26 free fermions in a floor plan of six rectangles

· · A B
· C D ·
E F · ·

The lettered columns are 1, 1, 3 and 1 wide, and the rows, from the top, 3, 3 and 2 high. Spinless fermions fill the lowest 26 levels λₙ of the continuum −∇² in their union, which has hard walls. Bound each level and the total energy. What would spin change?

Bounds are rounded outwards (lower ones down, upper ones up). Gaps and percentages come from the printed bounds.

With area 28, the Li–Yau bound on the sum is 2π×26²/28 ≥ 151.6. Cutting the region into rectangles, and freeing each side that isn't entirely wall, lowers every level. A rectangle's levels are π² times the sum of (half-waves/length)² along x and y:

piece | size | hard on | levels/π²
AB | 4×3 | left, right, top | (1/4)² + (1/6)² = 13/144; (1/2)² + (1/6)² = 5/18; (1/4)² + (1/2)² = 5/16; (1/2)² + (1/2)² = 1/2; (3/4)² + (1/6)² = 85/144; (1/4)² + (5/6)² = 109/144; (3/4)² + (1/2)² = 13/16; (1/2)² + (5/6)² = 17/18; 1 + (1/6)² = 37/36; 1 + (1/2)² = 5/4; (3/4)² + (5/6)² = 181/144; too high: (1/4)² + (7/6)² = 205/144
C | 1×3 | left, top | (1/2)² + (1/6)² = 5/18; (1/2)² + (1/2)² = 1/2; (1/2)² + (5/6)² = 17/18; too high: (1/2)² + (7/6)² = 29/18
D | 3×3 | right, bottom | (1/6)² + (1/6)² = 1/18; (1/6)² + (1/2)² = 5/18; (1/2)² + (1/6)² = 5/18; (1/2)² + (1/2)² = 1/2; (1/6)² + (5/6)² = 13/18; (5/6)² + (1/6)² = 13/18; (1/2)² + (5/6)² = 17/18; (5/6)² + (1/2)² = 17/18; (1/6)² + (7/6)² = 25/18; (5/6)² + (5/6)² = 25/18; (7/6)² + (1/6)² = 25/18; too high: (1/2)² + (7/6)² = 29/18
EF | 2×2 | left, right, bottom | (1/2)² + (1/4)² = 5/16; (1/2)² + (3/4)² = 13/16; 1 + (1/4)² = 17/16; too high: 1 + (3/4)² = 25/16

Hard partitions raise every level:

piece | size | levels/π²
AB, CD | 4×3 | (1/4)² + (1/3)² = 25/144; (1/2)² + (1/3)² = 13/36; (1/4)² + (2/3)² = 73/144; (3/4)² + (1/3)² = 97/144; (1/2)² + (2/3)² = 25/36; (3/4)² + (2/3)² = 145/144; (1/4)² + 1 = 17/16; 1 + (1/3)² = 10/9; (1/2)² + 1 = 5/4; 1 + (2/3)² = 13/9; (3/4)² + 1 = 25/16; (5/4)² + (1/3)² = 241/144; too high: (1/4)² + (4/3)² = 265/144
EF | 2×2 | (1/2)² + (1/2)² = 1/2; (1/2)² + 1 = 5/4; 1 + (1/2)² = 5/4; too high: 1 + 1 = 2

Crouzeix–Raviart levels μₙ on triangles of diameter at most h give 1/λₙ ≤ 1/μₙ + (0.1893h)² (Liu). This proves λ₃₁ ≥ 17.6, which lets the Lehmann–Goerisch method turn 30 piecewise polynomial Ritz functions into lower bounds. Level by level, there are four lower bounds and two upper ones:

n | ≥ cut | ≥ enclosing 6×8 box | ≥ Liu | ≥ Lehmann | ≤ Ritz | ≤ partitioned
1 | 0.54 | 0.42 | 1.05 | 1.06076 | 1.06077 | 1.72
2 | 0.89 | 0.89 | 1.67 | 1.67837 | 1.67838 | 1.72
3 | 2.74 | 1.25 | 2.97 | 2.99100 | 2.99101 | 3.57
4 | 2.74 | 1.66 | 3.25 | 3.27634 | 3.27636 | 3.57
5 | 2.74 | 1.71 | 3.67 | 3.69702 | 3.69703 | 4.94
6 | 2.74 | 2.48 | 4.55 | 4.59365 | 4.59368 | 5.01
7 | 3.08 | 2.62 | 4.75 | 4.79124 | 4.79126 | 5.01
8 | 3.08 | 2.74 | 5.54 | 5.58415 | 5.58417 | 6.65
9 | 4.93 | 3.08 | 6.18 | 6.23622 | 6.23624 | 6.65
10 | 4.93 | 3.56 | 6.53 | 6.58220 | 6.58222 | 6.86
11 | 4.93 | 3.85 | 6.62 | 6.67495 | 6.67496 | 6.86
12 | 5.82 | 4.12 | 7.78 | 7.85309 | 7.85311 | 9.94
13 | 7.12 | 4.54 | 8.13 | 8.21499 | 8.21503 | 9.94
14 | 7.12 | 4.93 | 9.36 | 9.45811 | 9.45815 | 10.49
15 | 7.47 | 4.95 | 9.92 | 10.07722 | 10.07732 | 10.49
16 | 8.01 | 5.00 | 10.19 | 10.32316 | 10.32321 | 10.97
17 | 8.01 | 5.77 | 10.46 | 10.58731 | 10.58737 | 10.97
18 | 9.32 | 5.82 | 10.87 | 10.99673 | 10.99677 | 12.34
19 | 9.32 | 6.32 | 11.00 | 11.12858 | 11.12866 | 12.34
20 | 9.32 | 6.64 | 11.55 | 11.70881 | 11.70894 | 12.34
21 | 9.32 | 6.85 | 12.15 | 12.31451 | 12.31462 | 12.34
22 | 10.14 | 7.00 | 12.68 | 12.84072 | 12.84088 | 14.26
23 | 10.48 | 7.47 | 13.26 | 13.44084 | 13.44115 | 14.26
24 | 12.33 | 7.83 | 14.02 | 14.19878 | 14.19933 | 15.43
25 | 12.40 | 8.01 | 14.17 | 14.40251 | 14.40285 | 15.43
26 | 13.70 | 8.24 | 14.92 | 15.13026 | 15.13143 | 16.52

Below, bracketing sums the cut and partitioned columns, and the finer Liu row and the last row sum theirs. The other rows are separate runs. Rows with a polynomial degree use Lehmann–Goerisch and Ritz, on meshes that are plain or graded towards the re-entrant corners. Liu's totals are compared with the last upper bound.

method | size | total ≥ | total ≤ | gap/upper | time
bracketing | 4 and 3 pieces | 173 | 241 | 28% | –
Liu, h = 0.56 | 638 edges | 187.6 | – | 15% | 0.1 s
Liu, h = 0.14 | 10616 edges | 217.2 | – | 1.2% | 2.9 s
degree 2 | 191 functions | no bound, as Ritz value 30 is 18.46 | 232.4 | – | 20 ms
degree 3 | 454 functions | 214.0 | 220.7 | 3.0% | 0.1 s
degree 3, graded | 898 functions | 216.6 | 220.4 | 1.7% | 0.2 s
degree 5, graded | 3836 functions | 219.8415 | 219.8449 | 0.0015% | 0.7 s

With spin ½, the 26 particles can share orbitals.

up, down | lower | upper | share of the polarized energy
25, 1 | 205.77 | 205.78 | 94%
24, 2 | 193.04 | 193.05 | 88%
23, 3 | 181.84 | 181.85 | 83%
22, 4 | 171.67 | 171.68 | 78%
21, 5 | 162.53 | 162.54 | 74%
20, 6 | 154.81 | 154.82 | 70%
19, 7 | 147.89 | 147.90 | 67%
18, 8 | 142.34 | 142.35 | 65%
17, 9 | 137.58 | 137.59 | 63%
16, 10 | 133.58 | 133.59 | 61%
15, 11 | 129.93 | 129.94 | 59%
14, 12 | 127.71 | 127.72 | 58%
13, 13 | 126.46 | 126.47 | 58%